Temple's inequality by Wick ordering in three dimensions

(a) A particle in three dimensions has H = −∇² + V with V = x²y²/10 + y⁴/10 − y²z²/5 + z⁴/4 + x² + 4y² (ħ²/2m = 1). E₀ is its lowest energy. Enclose E₀ from the mean and variance of H in a Gaussian.
(b) As in (a), with V = x²y²/10 + y⁴/2 − y²z²/5 + z⁴/4 + x² + 4y².
(c) As in (a), with V = x²y²/10 + 2y⁴ − y²z²/5 + z⁴/4 + x² + 4y².

Bounds are rounded outwards (lower ones down, upper ones up), and energy variances are rounded up. Gaps and percentages come from the rounded numbers as printed.

(a) The ground state is unchanged by every reversal of coordinates that keeps V; let E₁ be the next such level. With V₀ = x² + 25y²/9 + z²,
  V − V₀ = (1/10)(y² − z² + 10/9)² + (3/20)(z² − 70/27)² + x²y²/10 + y² − 275/243
V₀'s first such excited state is the one that grows as x² times its Gaussian, at 1 + 5/3 + 1 + 2 + 2 = 23/3, so E₁ ≥ 23/3 − 275/243 > 13/2 = ρ. If E₁ ≥ ρ, then (H − E₀)(H − ρ) ≥ 0, so a state of mean energy η < ρ and variance σ² gives Temple's bounds η − σ²/(ρ − η) ≤ E₀ ≤ η.

If a Gaussian φ² gives x the variance α, the Wick powers :x²: = x² − α, :x³: = x³ − 3αx and :x⁴: = x⁴ − 6αx² + 3α² are orthogonal, with ⟨(:xⁿ:)²⟩ = n!αⁿ. Mixed powers are their products. In them, the constant term of Hφ/φ is η and the rest gives σ².

Take φ = e^(−x²/2 − y² − z²/2), with variances (1/2, 1/4, 1/2). Then
  Hφ/φ = x²y²/10 + y⁴/10 − y²z²/5 + z⁴/4 − z² + 4
    = (1/10):x²y²: + (1/10):y⁴: − (1/5):y²z²: + (1/4):z⁴: + (1/40):x²: + (1/10):y²: − (3/10):z²: + 591/160
  σ² = (1/10)²(1/16) + (1/10)²(3/32) + (1/5)²(1/16) + (1/4)²(3/2) + (1/40)²(1/2) + (1/10)²(1/8) + (3/10)²(1/2) ≤ 0.145
with 65% of that from :z⁴:. So η = 591/160 and E₀ ≥ 591/160 − 0.145/(13/2 − 591/160) > 3.642.

So 3.642 ≤ E₀ ≤ 3.694, a gap of 1.4% of the zero-point energy. Numerically (uncertified) E₀ ≈ 3.6696. On the same scale the lower bound misses it by 0.75%, and the upper by 0.66%.

(b) With V₀ = x² + 4y² + z²,
  V − V₀ = (1/2)(y² − z²/5)² + (23/100)(z² − 50/23)² + x²y²/10 − 25/23
V₀'s first such excited state is the one that grows as x² times its Gaussian, at 1 + 2 + 1 + 2 + 2 = 8, so E₁ ≥ 8 − 25/23 > 69/10 = ρ.

Take φ = e^(−x²/2 − y² − z²/2), with variances (1/2, 1/4, 1/2). Then
  Hφ/φ = x²y²/10 + y⁴/2 − y²z²/5 + z⁴/4 − z² + 4
    = (1/10):x²y²: + (1/2):y⁴: − (1/5):y²z²: + (1/4):z⁴: + (1/40):x²: + (7/10):y²: − (3/10):z²: + 603/160
  σ² = (1/10)²(1/16) + (1/2)²(3/32) + (1/5)²(1/16) + (1/4)²(3/2) + (1/40)²(1/2) + (7/10)²(1/8) + (3/10)²(1/2) ≤ 0.227
with 41% of that from :z⁴:. So η = 603/160 and E₀ ≥ 603/160 − 0.227/(69/10 − 603/160) > 3.696.

Take φ = e^(−x²/2 − 9y²/8 − z²/2), with variances (1/2, 2/9, 1/2). Then
  Hφ/φ = x²y²/10 + y⁴/2 − y²z²/5 + z⁴/4 − 17y²/16 − z² + 17/4
    = (1/10):x²y²: + (1/2):y⁴: − (1/5):y²z²: + (1/4):z⁴: + (1/45):x²: − (107/240):y²: − (53/180):z²: + 8131/2160
  σ² = (1/10)²(4/81) + (1/2)²(128/2187) + (1/5)²(4/81) + (1/4)²(3/2) + (1/45)²(1/2) + (107/240)²(8/81) + (53/180)²(1/2) ≤ 0.175
with 54% of that from :z⁴:. So η = 8131/2160 and E₀ ≥ 8131/2160 − 0.175/(69/10 − 8131/2160) > 3.708.

So 3.708 ≤ E₀ ≤ 3.765, a gap of 1.5% of the zero-point energy. Numerically (uncertified) E₀ ≈ 3.7377. On the same scale the lower bounds 3.696 and 3.708 miss it by 1.1% and 0.79%, and the upper bounds 3.769 and 3.765 by 0.84% and 0.73%.

(c) With V₀ = x² + 4y² + z²,
  V − V₀ = 2(y² − z²/20)² + (49/200)(z² − 100/49)² + x²y²/10 − 50/49
V₀'s first such excited state is the one that grows as x² times its Gaussian, at 1 + 2 + 1 + 2 + 2 = 8, so E₁ ≥ 8 − 50/49 > 69/10 = ρ.

Take φ = e^(−x²/2 − 3y²/2 − z²/2), with variances (1/2, 1/6, 1/2). Then
  Hφ/φ = x²y²/10 + 2y⁴ − y²z²/5 + z⁴/4 − 5y² − z² + 5
    = (1/10):x²y²: + 2:y⁴: − (1/5):y²z²: + (1/4):z⁴: + (1/60):x²: − (61/20):y²: − (17/60):z²: + 321/80
  σ² = (1/10)²(1/36) + 2²(1/54) + (1/5)²(1/36) + (1/4)²(3/2) + (1/60)²(1/2) + (61/20)²(1/18) + (17/60)²(1/2) ≤ 0.727
with 71% of that from :y²:. So η = 321/80 and E₀ ≥ 321/80 − 0.727/(69/10 − 321/80) > 3.760.

Take φ = e^(−x²/2 − 5y²/4 − z²/2), with variances (1/2, 1/5, 1/2). Then
  Hφ/φ = x²y²/10 + 2y⁴ − y²z²/5 + z⁴/4 − 9y²/4 − z² + 9/2
    = (1/10):x²y²: + 2:y⁴: − (1/5):y²z²: + (1/4):z⁴: + (1/50):x²: + (1/10):y²: − (29/100):z²: + 1587/400
  σ² = (1/10)²(1/25) + 2²(24/625) + (1/5)²(1/25) + (1/4)²(3/2) + (1/50)²(1/2) + (1/10)²(2/25) + (29/100)²(1/2) ≤ 0.293
with 52% of that from :y⁴:. So η = 1587/400 and E₀ ≥ 1587/400 − 0.293/(69/10 − 1587/400) > 3.867.

So 3.867 ≤ E₀ ≤ 3.968, a gap of 2.6% of the zero-point energy. Numerically (uncertified) E₀ ≈ 3.9384. On the same scale the lower bounds 3.760 and 3.867 miss it by 4.5% and 1.8%, and the upper bounds 4.013 and 3.968 by 1.9% and 0.75%.